11 repelling beads joined by 14 springs into two beads bridged by strands of 2, 2, 2, 4 and 4 springs

Classical beads a to k move in three dimensions. Each of the springs ab, ah, bc, be, bf, bk, cd, de, df, dg, di, gh, ij, jk has the energy r²/2, and each of the 55 pairs of beads adds 1/r, r being their distance. Springs can cross. Enclose the lowest energy E₀.

Bounds are rounded outwards (lower ones down, upper ones up), the best c down, and energies in other dimensions up. Unless stated otherwise, gaps come from the printed bounds.

For any w > 0, 1/r ≥ m(w) − wr²/2 with m = (3/2)w^(1/3), and equality at w = 1/r³. Giving each pair a weight w leaves Σ m(w) plus a quadratic form in the positions, with the matrix Ω = L − L(w), where L is the springs' graph Laplacian and L(w) that of the weights. So Ω ⪰ 0 proves E₀ ≥ Σ m(w).

Equal weights. The degrees are 2, 5, 2, 5, 2, 2, 2, 2, 2, 2, 2, and det(λ − L) = λ(λ − 1)(λ − 2)³(λ² − 4λ + 2)(λ² − 7λ + 8)(λ² − 10λ + 22). Its lowest nonzero root, 0.5858, must cover the eigenvalue 11w of L(w), so w = 0.05325 (rounded down) and E₀ ≥ 31.03.

Paths. There are 14, 24, 14, 3 pairs at graph distances D = 1, 2, 3, 4. Try w = c/D³. By Cauchy–Schwarz a pair's r² is at most D times the sum of r² along a shortest path, so it loads each spring there by c/D², shared equally among such paths. The loads, divided by c, are
ab bk dg di: 1 + 5/4 + (9/2)/9 + (3/2)/16 = 2.8438
bc be bf cd de df: 1 + (10/3)/4 + 2/9 + (2/5)/16 = 2.0806
ah gh ij jk: 1 + 2/4 + 3/9 + (9/10)/16 = 1.8896
Loads up to 1 keep Ω ⪰ 0, so c ≈ 0.3516. The unrounded c gives m ≈ 1.0588, 0.5294, 0.3529, 0.2647 and E₀ ≥ 33.26. Testing Ω directly allows c = 0.4717, for 36.68.

Free weights. E is convex in the Gram matrix of the beads, so its minimum in 10 dimensions is easy to find, and its unrounded distances give the best w, here rounded down.
pairs | D | r | w | m | r in 3D
ab bk dg di | 1 | 1.613 | 0.238 | 0.9296 | 1.64
ah gh ij jk | 1 | 1.275 | 0.482 | 1.1761 | 1.30
bc be bf cd de df | 1 | 1.295 | 0.46 | 1.1579 | 1.23–1.29
ac ae af cg ci ck eg ei ek fg fi fk | 2 | 2.285 | 0.0838 | 0.6564 | 1.89–2.71
ag ik | 2 | 1.975 | 0.129 | 0.7579 | 2.05
ak gi | 2 | 2.929 | 0.0398 | 0.5121 | 3.15
bd | 2 | 1.478 | 0.309 | 1.0141 | 1.53
bh bj dh dj | 2 | 2.511 | 0.0631 | 0.5972 | 2.55
ce cf ef | 2 | 1.664 | 0.217 | 0.9014 | 1.20–1.91
ad bg bi dk | 3 | 2.349 | 0.0771 | 0.6384 | 2.42
aj gj hi hk | 3 | 3.815 | 0.018 | 0.3931 | 4.07
ch cj eh ej fh fj | 3 | 2.784 | 0.0463 | 0.5386 | 2.28–3.29
ai gk | 4 | 3.533 | 0.0226 | 0.4241 | 3.76
hj | 4 | 4.415 | 0.0116 | 0.3396 | 4.71
Ω has the diagonal 0.742, 2.555, 0.218, 2.555, 0.218, 0.218, 0.742, 0.723, 0.742, 0.723, 0.742, and exact elimination finds only the positive pivots 0.742, 1.77, 0.09, 0.278, 0.002, 0.002, 0.345, 0.001, 0.006, 0.006. So E₀ ≥ 40.43. Weights of 14 digits (0.01 s) give 40.45, and with the best of 150 descents in 3D,
40.45 ≤ E₀ ≤ 40.95.

Relative to the upper bound, the gap is 24% with equal weights, 19% with paths, 10% with the best c and 1.2% with free weights. The relaxed optimum spans 5 dimensions (numerically), with Σx² = 18.3, 4.99, 3.15, 1.38, 1.38 along its principal axes. The trial has Σx² = 21.7, 5.36, 3.33. Of the gap, from unrounded values, 0.3% is the quadratic form Ω, and the tangents lose 99.7%, led by the rows of ac (47.2%), ce (25.6%) and ch (20.1%). The best energies found in 1D (58.79) and in 2D (42.59) obey the same bound.